Two-photon Rabi model: seventh level of a sector

A doublet (σz = ±1, σ₊ = σ₋† = |↑⟩⟨↓|) couples to an untruncated oscillator a. In units of a's quantum,
H = a†a + 2.5σz + 0.2(a² + a†²)(σ₊ + σ₋).
Enclose the seventh-lowest eigenvalue E among the states that H connects to |0,↓⟩ (no quanta).

Bounds are rounded outwards (lower ones down, upper ones up). Gaps come from the printed numbers.

a²σ₊ annihilates |0,↓⟩, and a†²σ₊ and a†²σ₋ alternately generate |0,↓⟩, |2,↑⟩, |4,↓⟩, |6,↑⟩, |8,↓⟩, …. In this chain d(n) = ⟨n|H|n⟩ and β(n) = ⟨n−1|H|n⟩², counting sites from 0.
|4j,↓⟩: d(2j) = 4j − 2.5, β(2j) = 0.04(4j)(4j−1).
|4j+2,↑⟩: d(2j+1) = (4j+2) + 2.5 = 4j + 4.5, β(2j+1) = 0.04(4j+2)(4j+1).
Thus d = −2.5, 4.5, 1.5, 8.5, 5.5, 12.5, 9.5, 16.5, … and β = 0, 0.08, 0.48, 1.2, 2.24, 3.6, 5.28, 7.28, ….

For any weight q > 0, a link can lower the energy by at most qψ(n)² + (β/q)ψ(n−1)², by a completed square. So H ≥ diag R, with R(n) = d(n) − q(n) − β(n+1)/q(n+1) and q(0) = 0. For the tail, q(2j) = 0.2(4j) and q(2j+1) = 0.32(4j+2) give
R(2j) = 4j − 2.5 − 0.2(4j) − 0.125(4j+1) = 2.7j − 2.625,
R(2j+1) = 4j + 4.5 − 0.32(4j+2) − 0.2(4j+3) = 1.92j + 3.26.
Beyond site 14, R(n) ≥ R(15) = 16.7 ≥ x = 10.603, so there the pivots of H − x, eliminated inwards by p(n) = d(n) − x − β(n+1)/p(n+1), are at least q(n). From q(15) = 9.6, rounding down:
p(14): 14.897 − 34.8/9.6 → 11.272
p(13): 17.897 − 30.24/11.272 → 15.214
p(12): 10.897 − 26/15.214 → 9.188
p(11): 13.897 − 22.08/9.188 → 11.493
p(10): 6.897 − 18.48/11.493 → 5.289
p(9): 9.897 − 15.2/5.289 → 7.023
p(8): 2.897 − 12.24/7.023 → 1.154
p(7): 5.897 − 9.6/1.154 → −2.422
p(6): −1.103 + 7.28/2.422 → 1.902
p(5): 1.897 − 5.28/1.902 → −0.88
p(4): −5.103 + 3.6/0.88 → −1.013
p(3): −2.103 + 2.24/1.013 → 0.108
p(2): −9.103 − 1.2/0.108 → −20.215
p(1): −6.103 + 0.48/20.215 → −6.08
p(0): −13.103 + 0.08/6.08 → −13.09
With six negative pivots, Sylvester's law of inertia allows at most six levels below x, so E ≥ 10.603.

Cutting the chain after site 14 can only raise each level (Ritz). At x = 10.605, rounding up:
p(14): 14.895 → 14.895
p(13): 17.895 − 30.24/14.895 → 15.865
p(12): 10.895 − 26/15.865 → 9.257
p(11): 13.895 − 22.08/9.257 → 11.51
p(10): 6.895 − 18.48/11.51 → 5.29
p(9): 9.895 − 15.2/5.29 → 7.022
p(8): 2.895 − 12.24/7.022 → 1.152
p(7): 5.895 − 9.6/1.152 → −2.438
p(6): −1.105 + 7.28/2.438 → 1.882
p(5): 1.895 − 5.28/1.882 → −0.91
p(4): −5.105 + 3.6/0.91 → −1.148
p(3): −2.105 + 2.24/1.148 → −0.153
p(2): −9.105 + 1.2/0.153 → −1.261
p(1): −6.105 + 0.48/1.261 → −5.724
p(0): −13.105 + 0.08/5.724 → −13.091
Seven are negative, so E < 10.605.

Likewise, with more digits and enough sites to converge, for levels 1 to 8:
level | uncoupled | lower | upper
1 | −2.5 | −2.5117 | −2.5116
2 | 1.5 | 1.1788 | 1.1789
3 | 4.5 | 4.4397 | 4.4398
4 | 5.5 | 4.6765 | 4.6766
5 | 8.5 | 7.5526 | 7.5527
6 | 9.5 | 9.1898 | 9.1899
7 | 12.5 | 10.6045 | 10.6046
8 | 13.5 | 13.4321 | 13.4322
Levels 3 and 4 stay at least 0.236 apart.

Levels 6 to 8 have the mean spacing D ≈ 2.12. Each row is a separate certificate, whose pivots keep more digits than the worked ones.
last site kept | lower (pivots) | upper (chain cut there) | gap/D | time
6 | 8.17 (tail) | 14.10 | 2.8 | 4 ms
8 | 10.32 | 11.85 | 0.72 | 4 ms
10 | 10.50 | 10.70 | 0.094 | 4 ms
12 | 10.5994 | 10.6083 | 0.0042 | 5 ms
15 | 10.604508 | 10.604543 | 1.7e-5 | 5 ms
18 | 10.604532436 | 10.604532467 | 1.5e-8 | 4 ms
(tail): set by the least R further out.

The uncertified eigenvector's largest weights are 56.8% on |16,↓⟩, 14.1% on |18,↑⟩ and 7.8% on |14,↑⟩, with ⟨a†a⟩ ≈ 15.9 and ⟨σz⟩ ≈ −0.442.